Grand potential of free fermions on a three-dimensional net with coordination 2, 3, 5 and 6 at T = 1

The infinite net has sites A to E in each cell (r₁,r₂,r₃). The bonds are A–B(−1,0,0), A–C, A–E(0,−1,0), B–B(0,0,1), B–C, B–D, B–E(0,−1,0), C–C(0,0,1), C–E, D–E, E–E(0,0,1) and their translates, where a bare letter means cell 0. Spinless fermions hop with the one-particle matrix h, whose elements are −1 on every bond, with site energies −1 on A, B, C, D and 1 on E measured from the chemical potential. With Boltzmann's constant 1, bound W = −3/10 − T ln 2 − Ω, where Ω is the grand potential per site.

Bounds are rounded outwards (lower ones down, upper ones up), and the gaps between them come from the printed numbers.

Over h's eigenvalues ε, Ω = ⟨ε⟩/2 − T⟨ln 2cosh(ε/2T)⟩. So W is the mean of g(x) = ln cosh((1/2)√x) over the spectrum of x = h². As a sum of T ln(1 + x/ν²) over Matsubara frequencies ν, g has derivatives of alternating sign. The absolute entries of h map the site weights (4, 7, 6, 3, 7) to (24, 41, 36, 17, 41), at most 6 times as much, so x ≤ 36.

Summing the squares in a row of hᵏ gives the diagonal of h²ᵏ.
At A, h²: 4×1² = 4; h⁴: 4² + 3×2² + 12×1² = 40; h⁶: 2×11² + 10² + 8² + 3×4² + 9×3² + 12×2² + 21×1² = 604.
At B, h²: 7×1² = 7; h⁴: 7² + 11×2² + 10×1² = 103.
At C, h²: 6×1² = 6; h⁴: 6² + 10×2² + 8×1² = 84; h⁶: 17² + 4×14² + 11² + 2×6² + 2×5² + 3×4² + 12×3² + 10×2² + 14×1² = 1526.
At D, h²: 3×1² = 3; h⁴: 3² + 2×2² + 8×1² = 25; h⁶: 11² + 9² + 5² + 3×4² + 4×3² + 7×2² + 20×1² = 359.
At E, h²: 7×1² = 7; h⁴: 7² + 8×2² + 10×1² = 91; h⁶: 2×16² + 15² + 14² + 11² + 10² + 9² + 4×5² + 8×3² + 11×2² + 20×1² = 1471.

For k = 0, 1, …, the moments mₖ = ⟨xᵏ⟩ begin 1, 27/5, 343/5, 1173, 115119/5, 2443477/5, 54634441/5, 1269359447/5. The means of (36 − x)xᵏ begin 153/5, 629/5, 6483/5, 96021/5, 1700807/5, 33330731/5.

A Gauss, Radau or Lobatto rule replaces the spectrum by a few weighted nodes with the same moments up to order K, fixing none, one or both ends of x's range as nodes. The others are the roots of a polynomial that is orthogonal under the weight which vanishes at those ends. The rule integrates a Hermite interpolant of g, whose remainder has one sign, so rules with a node at 0 give lower bounds and the others upper bounds.
K = 1: Lobatto gives (17/20) g(0) + (3/20) g(36), so W ≥ 0.346.
   Gauss gives g(27/5), so W ≤ 0.563.
K = 2: Radau gives (986/1715) g(0) + (729/1715) g(343/27), so W ≥ 0.474.
   Radau gives 0.9596 g(37/9) + (58/1435) g(36) ≈ 0.4264 + 0.0933, so W ≤ 0.520.
K = 3: Lobatto gives 0.5110 g(0) + 0.4750 g(6483/629) + 0.01399 g(36) ≈ 0 + 0.452 + 0.032, so W ≥ 0.484.
   Gauss, from the roots of 493x² − 10032x + 20353, gives 0.8026 g(2.286) + 0.1974 g(18.06) ≈ 0.2103 + 0.2854, so W ≤ 0.496.
K = 4: Radau, from the roots of 20353x² − 548259x + 2543796, gives 0.3850 g(0) + 0.499395 g(5.95720) + 0.115585 g(20.9803) ≈ 0 + 0.30500 + 0.18578, so W ≥ 0.4907.
   Radau, from the roots of 298129x² − 5306703x + 9183960, gives 0.758465 g(1.94265) + 0.23675 g(15.857) + 0.004789 g(36) ≈ 0.17096 + 0.31165 + 0.01106, so W ≤ 0.4937.
K = 5: Lobatto, from the roots of 918396x² − 22365173x + 90314967, gives 0.350899 g(0) + 0.503852 g(5.11078) + 0.143454 g(19.2416) + 0.00179544 g(36) ≈ 0 + 0.27026 + 0.21697 + 0.00415, so W ≥ 0.49138.
   Gauss, from the roots of 2448533x³ − 84565349x² + 684678756x − 768211550, gives 0.646323 g(1.333) + 0.281903 g(10.2569) + 0.0717736 g(22.9473) ≈ 0.102195 + 0.267250 + 0.122754, so W ≤ 0.49220.

Gaps are relative to the last row's midpoint, W ≈ 0.492, and some odd K are skipped.
K | W ≥ | W ≤ | gap/W
6 | 0.49178 | 0.49203 | 0.051%
7 | 0.491830 | 0.491902 | 0.015%
8 | 0.491865 | 0.491887 | 0.0045%
10 | 0.4918727 | 0.4918748 | 0.00043%
12 | 0.49187339 | 0.49187358 | 3.9×10⁻⁵%
These rules and 14 exact moments took 0.8 s. The high-temperature series begins 27/40 − 343/960 + 391/960 − 217447/358400 ≈ 0.1183, with growing terms from the second on. At K = 8, knowing only x ≤ 72 gives W ≤ 0.491894, and having no ceiling W ≤ 0.491902, which multiply the gap by 1.3 and 1.7.

Now reverse the hopping's sign on the B–C bonds.
At A, h²: 4×1² = 4; h⁴: 4² + 2×2² + 12×1² = 36; h⁶: 11² + 9² + 2×8² + 8×3² + 9×2² + 22×1² = 460.
At B, h²: 7×1² = 7; h⁴: 7² + 9×2² + 10×1² = 95; h⁶: 17² + 2×16² + 2×13² + 11² + 9² + 2×6² + 13×3² + 7×2² + 15×1² = 1573.
At C, h²: 6×1² = 6; h⁴: 6² + 8×2² + 8×1² = 76; h⁶: 3×14² + 13² + 12² + 9² + 2×6² + 12×3² + 7×2² + 16×1² = 1206.
At D, h²: 3×1² = 3; h⁴: 3² + 2² + 8×1² = 21; h⁶: 9² + 7² + 5² + 3×3² + 7×2² + 21×1² = 231.
At E, h²: 7×1² = 7; h⁴: 7² + 6×2² + 10×1² = 83; h⁶: 2×16² + 13² + 12² + 11² + 8² + 7² + 6×3² + 8×2² + 26×1² = 1171.
The moments become 1, 27/5, 311/5, 4641/5, 78319/5, 1417197/5, …, first differing at m₂. With the same K for both models, it takes K = 4 to prove that this lowers Ω, by W ≥ 0.4991 against the old bound, W ≤ 0.4937.